Weighted clusters for the SU(3) Heisenberg model on a bond-depleted checkerboard lattice, J = (1, 0.5)

SU(3) spins, each with three colours, sit on an infinite checkerboard lattice with 1/3 of its bonds removed. Its 2D cell has two sites (A1, A2), and A1(0,1) is A1 shifted by (0,1) cells. Each cell's four bonds form two symmetry classes:
class 1, J₁ = 1: A1–A1(0,1), A2–A2(1,0) (making chains)
class 2, J₂ = 0.5: A1–A2, A1–A2(−1,1) (making chains)
H = Σ J Pᵢⱼ counts each bond once. Pᵢⱼ swaps two sites' colours. Bound the ground-state energy per site, e.

Bounds are rounded outwards (lower ones down, upper ones up). Unless stated otherwise, gaps and percentages come from the printed numbers.

Let p₁, p₂ be the means of ⟨P⟩ over each class. Then e = p₁ + 0.5 p₂. The contents of Young diagrams with at most three rows show 2p₁ + p₂ ≥ −2 on a three-arm star (A1, A2, A1(0,1), A1(0,−1)). Multiplying by 0.5 gives e ≥ −1.0000.

Any state bounds e from above. These repeat a unit along the given cell vectors, perhaps with commuting or disjoint gates on top, so that interval arithmetic can evaluate them on the infinite lattice.
optimized unit | repeated by | e ≤
four unentangled spins | (1,1) (1,−1) | 10⁻⁶
two 10-site clusters | (3,−1) (1,3) | −0.4727
two 10-site clusters joined by three 3-site gates | (3,−1) (1,3) | −0.5023

For Anderson's cluster bound, spread one cell's total couplings, 2 for p₁ and 1 for p₂, over the matching terms in a cluster, to make an operator W. Averaged over its symmetry copies, ⟨W⟩ = 2e in the ground state, so e ≥ λ/2 for its lowest eigenvalue λ. The weights can be tuned, and other terms added with weights that cancel over equivalent places, since neither changes that average. These are five of 38 clusters tried with tuned weights, each the best trade-off of bound and simplicity in its size range, except III, picked as a weaker contrast:
I, a class-1 bond with four of its six neighbours: A1, A1(0,1), A2(0,1), A2(−1,1), A1(0,−1), A1(0,2)
II, a class-1 bond with its six neighbours: A1, A1(0,1), A2(0,1), A2(−1,1), A2, A2(−1,2), A1(0,−1), A1(0,2)
III, a square with four of its eight neighbours: A1, A2, A2(−1,0), A1(0,−1), A1(0,1), A2(1,0), A1(0,−2), A2(−2,0)
IV, A1 with its four neighbours and four further sites: A1, A2, A2(−1,1), A1(0,1), A1(0,−1), A2(−1,0), A2(0,1), A1(0,2), A1(0,−2)
V, A1 with its four neighbours and six further sites: A1, A2, A2(−1,1), A1(0,1), A1(0,−1), A2(−1,0), A2(0,1), A2(0,−1), A2(−1,2), A1(0,2), A1(0,−2)

The table has certified lower bounds on e, with the number of free weights in brackets. The gap is from a row's best bound to the best trial state's energy, relative to 1.0023, that state's depth below the infinite-temperature energy 0.5.
cluster | sites | bonds by class | equal weights | tuned weights | added pair terms | added three-site terms | gap | seconds
I | 6 | 4+2 | −0.9794 | −0.8402 (2) | none free | −0.8395 (3) | 34% | 0.2
II | 8 | 4+4 | −0.9258 | −0.7755 (3) | −0.7542 (5) | −0.7450 (10) | 24% | 0.8
III | 8 | 6+2 | −0.8934 | −0.8031 (1) | none free | none free | 30% | 0.4
IV | 9 | 6+4 | −0.8704 | −0.7778 (3) | −0.7541 (7) | −0.7475 (18) | 24% | 2
V | 11 | 6+6 | −0.8682 | −0.7370 (4) | −0.7183 (13) | not run | 22% | 11
On V, tuned weights close 36% of the gap from −0.8682 and added pair terms 5.1%. The 8 sites of II beat the 9 of IV by 0.0025.

Number the sites of V from 1 to 11. Each row's terms share its weight evenly.
for | terms | equal weight | mean in a ground state of that W | tuned weight
p₁ | 1–4, 1–5 | 2/3 | −0.314 | 1.44
p₁ | 2–6, 3–7 | 2/3 | −0.954 | 0.11
p₁ | 4–10, 5–11 | 2/3 | −0.932 | 0.45
p₂ | 1–2, 1–3 | 1/3 | −0.326 | 0.42
p₂ | 4–7, 5–6 | 1/3 | 0.200 | 0.32
p₂ | 4–9, 5–8 | 1/3 | −0.682 | 0.26
Equal weights let p₁ be −0.954 on 2–6 but −0.314 on the equivalent 1–4. Tuning gives these two terms the weights 0.055 and 0.72, and both means become −0.674 in a mixture of the tuned W's lowest states. For the Young diagrams [5,3,3], [4,4,3], [5,4,2], [6,3,2], [5,5,1], W's lowest levels are −1.4740, −1.4725, −1.4696, −1.4444, −1.4276, and no other sector goes below the least of them. With these rounded weights, interval Cholesky factorization proves W ≥ −1.4740, so e ≥ −0.7370.

That optimum still tells apart operators that the lattice makes equivalent. Added terms equalize the sets (a), (b) and (c) in turn, each the best of up to four tried, using five of the nine further free weights.
set | added terms | mean just before its turn | weight
(a) | P on 1–8, 1–9 | 0.450 | 0.055
(a) | P on 2–4, 3–5 | 0.257 | 0.004
(a) | P on 6–11, 7–10 | −0.251 | −0.059
(b) | P on 1–6, 1–7 | 0.551 | 0.015
(b) | P on 2–5, 3–4 | 0.525 | 0.022
(b) | P on 8–11, 9–10 | 0.020 | −0.037
(c) | P on 2–3 | 0.382 | 0.004
(c) | P on 6–8, 7–9 | −0.055 | −0.004
The six earlier weights are now 1.34, 0.071, 0.589, 0.465, 0.302, 0.233. With this rounding, W ≥ −1.4372, so e ≥ −0.7186, a gain of 0.0184. With unrounded weights, the three steps bring 74.3%, 23.4% and 2.3% of the gain. The table's −0.7183 comes from a separate certificate, with all 13 free weights tuned to seven decimals.

The best lower bound is the table's entry for V with added pair terms, whose certificate isn't printed. So −0.7183 ≤ e ≤ −0.5023, which is 0.5023 to 0.7183 below the unentangled state's 0. Diagonalizing 10 sites with periods (2,−3) (1,1) gives an uncertified −0.5712.
uncertified mean | optimum of cluster V | best trial state | difference × coefficient in e
p₁ | −0.6643 | −0.6562 | 0.0081
p₂ | −0.1080 | 0.3077 | 0.2079
The last column adds up to 0.2160, which is cluster V's gap.

Retuning cluster II, without added terms, at other values of J₂ gives these bounds, beside its uncertified means:
J₂ | e ≥ | p₁ | p₂
−0.1 | −0.8455 | −0.79 | 0.52
0.1 | −0.7725 | −0.79 | 0.22
0.3 | −0.7575 | −0.75 | −0.03
0.7 | −0.8221 | −0.60 | −0.32
0.9 | −0.9063 | −0.43 | −0.53
1.3 | −1.1863 | −0.12 | −0.82
Used as a trial state at another J₂, the original ground state has energy e + (p₂)(J₂ − 0.5), which can't be below that row's bound. Since e ≤ −0.5023, J₂ = 1.3 gives p₂ ≥ (−1.1863 + 0.5023)/0.8 ≥ −0.855 and J₂ = −0.1 gives p₂ ≤ (−0.8455 + 0.5023)/(−0.6) ≤ 0.572.